Bound states of a network with eleven attractive vertices and two leads

The wires are BD, DF, DG, FH, FN, GI, GJ, HJ, IL of length 1; AB, BC, BE, EK, HK, LM, MN of length 2. Half-infinite leads start at M (two of them). A continuous ψ has the energy ∫ψ′² + Σαψ(vertex)², with α = −1 at A, B, E, F, G, H, I, J, K, L and N; α = 0 at C, D and M. Count the levels λ = −κ² below the continuum, and bound them.

Bounds on λ and κ are rounded outwards (lower ones down, upper ones up), and for the supersolution κ coth κℓ is rounded down and κ/sinh κℓ up. Percentages and factors come from the printed bounds, and are rounded up.

For given vertex values, named after the vertices, the least energy is approached with ψ linear on the wires and nearly constant on the leads:

−A²/2 + 3B²/2 + C²/2 + 3D² + 2F² + 2G² + 3H²/2 + I² + J² + L²/2 + M² + N²/2 − AB − BC − 2BD − BE − 2DF − 2DG − EK − 2FH − 2FN − 2GI − 2GJ − 2HJ − HK − 2IL − LM − MN
= −(1/2)(A + B)² + (1/2)(C − B)² + (3/2)(B − 2D/3 − E/3)² − (1/6)(E + 2D + 3K)² + (I − G − L)² + (J − G − H)² + (3/2)(K + 2D/3 − H/3)² − (1/2)(L + 2G + M)² + (3/2)(M + 2G/3 − N/3)² + (1/3)(N − 3F + G)² + (7/3)(D − 3F/7 − 3G/7 + H/7)² − (10/7)(F − 2G/5 + 3H/5)² + (4/5)(G − 3H/2)² − H².

With five negative squares, there are exactly five negative levels.

Cutting every wire at its midpoint lowers all levels, and forcing ψ = 0 at a vertex's neighbours raises the lowest. Either way, each attractive vertex is left at the centre of a star, whose κ solves one equation.

vertex | cut star | pinned star
A | κ[tanh(κ)] = 1, κ ≤ 1.2 | κ[coth(2κ)] = 1, κ ≥ 0.957
B | κ[tanh(κ/2) + 3 tanh(κ)] = 1, κ ≤ 0.559 | unbound: Σ1/ℓ = 5/2 ≥ 1
E, K | κ[2 tanh(κ)] = 1, κ ≤ 0.772 | unbound: Σ1/ℓ = 1 ≥ 1
F, G | κ[3 tanh(κ/2)] = 1, κ ≤ 0.84 | unbound: Σ1/ℓ = 3 ≥ 1
H | κ[2 tanh(κ/2) + tanh(κ)] = 1, κ ≤ 0.745 | unbound: Σ1/ℓ = 5/2 ≥ 1
I, J | κ[2 tanh(κ/2)] = 1, κ ≤ 1.044 | unbound: Σ1/ℓ = 2 ≥ 1
L, N | κ[tanh(κ/2) + tanh(κ)] = 1, κ ≤ 0.888 | unbound: Σ1/ℓ = 3/2 ≥ 1

So −1.44 ≤ λ₁ ≤ −0.915.

For given vertex values, the least energy plus κ²∫ψ² is a quadratic form. Its matrix Q has the diagonal α + κ×(leads) + Σκ coth κℓ and the off-diagonals −κ/sinh κℓ. At κ = 0.99, (κ coth κℓ, κ/sinh κℓ) is (1.307, 0.854) for ℓ = 1; (1.028, 0.279) for ℓ = 2. Rounded down and applied to (100, 10, 3, 4, 4, 3, 4, 3, 4, 4, 2, 3, 1, 3), Q gives

A: 0.028×100 − 0.279×10 = 0.01
B: 3.391×10 − 0.279×(100 + 3 + 4) − 0.854×4 = 0.641
C: 1.028×3 − 0.279×10 = 0.294
D: 3.921×4 − 0.854×(10 + 3 + 4) = 1.166
E: 1.056×4 − 0.279×(10 + 2) = 0.876
F: 2.921×3 − 0.854×(4 + 3 + 3) = 0.223
G: 2.921×4 − 0.854×(4 + 4 + 4) = 1.436
H: 2.642×3 − 0.854×(3 + 4) − 0.279×2 = 1.39
I: 1.614×4 − 0.854×(4 + 3) = 0.478
J: 1.614×4 − 0.854×(4 + 3) = 0.478
K: 1.056×2 − 0.279×(4 + 3) = 0.159
L: 1.335×3 − 0.854×4 − 0.279×1 = 0.31
M: 4.036×1 − 0.279×(3 + 3) = 2.362
N: 1.335×3 − 0.854×3 − 0.279×1 = 1.164

Such a positive vector with no negative row (a supersolution) makes Q positive semidefinite, so λ₁ ≥ −0.9801. In general Q has one negative pivot for each level below −κ². Take the pivots from A to N.

At κ = 0.988 they are 0.027, 0.466, 0.859, 2.05, 0.672, 2.47, 2.38, 2.33, 1.30, 0.868, 0.840, 0.713, 3.92, 0.880, and at 0.987 the negative one is G's −2.5, so −0.9762 ≤ λ₁ ≤ −0.9741.
At κ = 0.808 they are −0.126, 3.72, 0.844, 3.40, 0.716, 2.39, 2.36, 1.95, 1.07, 0.510, 0.477, 0.131, 2.51, 0.021, and at 0.807 the negative ones are A's −0.13 and N's −0.026, so −0.6529 ≤ λ₂ ≤ −0.6512.
At κ = 0.643 they are −0.251, 2.97, 0.700, 3.09, 0.440, 2.12, 2.08, 1.60, 0.846, −0.012, 6.95, 0.156, 1.84, 0.038, and at 0.642 the negative ones are A's −0.25, J's −0.015 and N's −0.026, so −0.4135 ≤ λ₃ ≤ −0.4121.
At κ = 0.489 they are −0.350, 2.55, 0.578, 2.83, 0.208, 1.89, 1.83, 1.30, 0.645, −0.724, −0.336, 1.19, 2.12, 0.0016, and at 0.488 the negative ones are A's −0.35, J's −0.73, K's −0.34 and N's −0.0029, so −0.23913 ≤ λ₄ ≤ −0.23814.
At κ = 0.152 they are −0.485, 2.05, 0.397, 2.40, −0.163, 1.71, 1.65, 0.931, 0.403, −2.22, 1.20, −0.519, 1.80, 0.0016, and at 0.151 the negative ones are A's −0.48, E's −0.16, J's −2.2, L's −0.52 and N's −8.6×10⁻⁵, so −0.02311 ≤ λ₅ ≤ −0.02280.

Against those upper bounds, κ² of the deepest cut stars overstates the binding energies by at most 48%, 68%, a factor of 2.7, a factor of 3.4 and a factor of 35, and the supersolution, with κ set just above the numerical ground state's, overstates the first by at most 0.62%.

With R the inverse of the zero-energy form's matrix, changing one α by −1/Rᵥᵥ makes that form singular, and a level passes through zero.

vertex | α | Rᵥᵥ | the count becomes
A | −1 | −1 | 4 for α ≥ 0
B | −1 | 1 | 6 for α < −2
C | 0 | 3 | 6 for α < −1/3
D | 0 | 1/2 | 6 for α < −2
E | −1 | −1 | 4 for α ≥ 0
F | −1 | −1/2 | 4 for α ≥ 1
G | −1 | −1 | 4 for α ≥ 0
H | −1 | −1 | 4 for α ≥ 0
I | −1 | −1/2 | 4 for α ≥ 1
J | −1 | −4 | 4 for α ≥ −3/4
K | −1 | 1 | 6 for α < −2
L | −1 | −3/2 | 4 for α ≥ −1/3
M | 0 | −3/2 | 4 for α ≥ 2/3
N | −1 | −11/2 | 4 for α ≥ −9/11 ≈ −0.818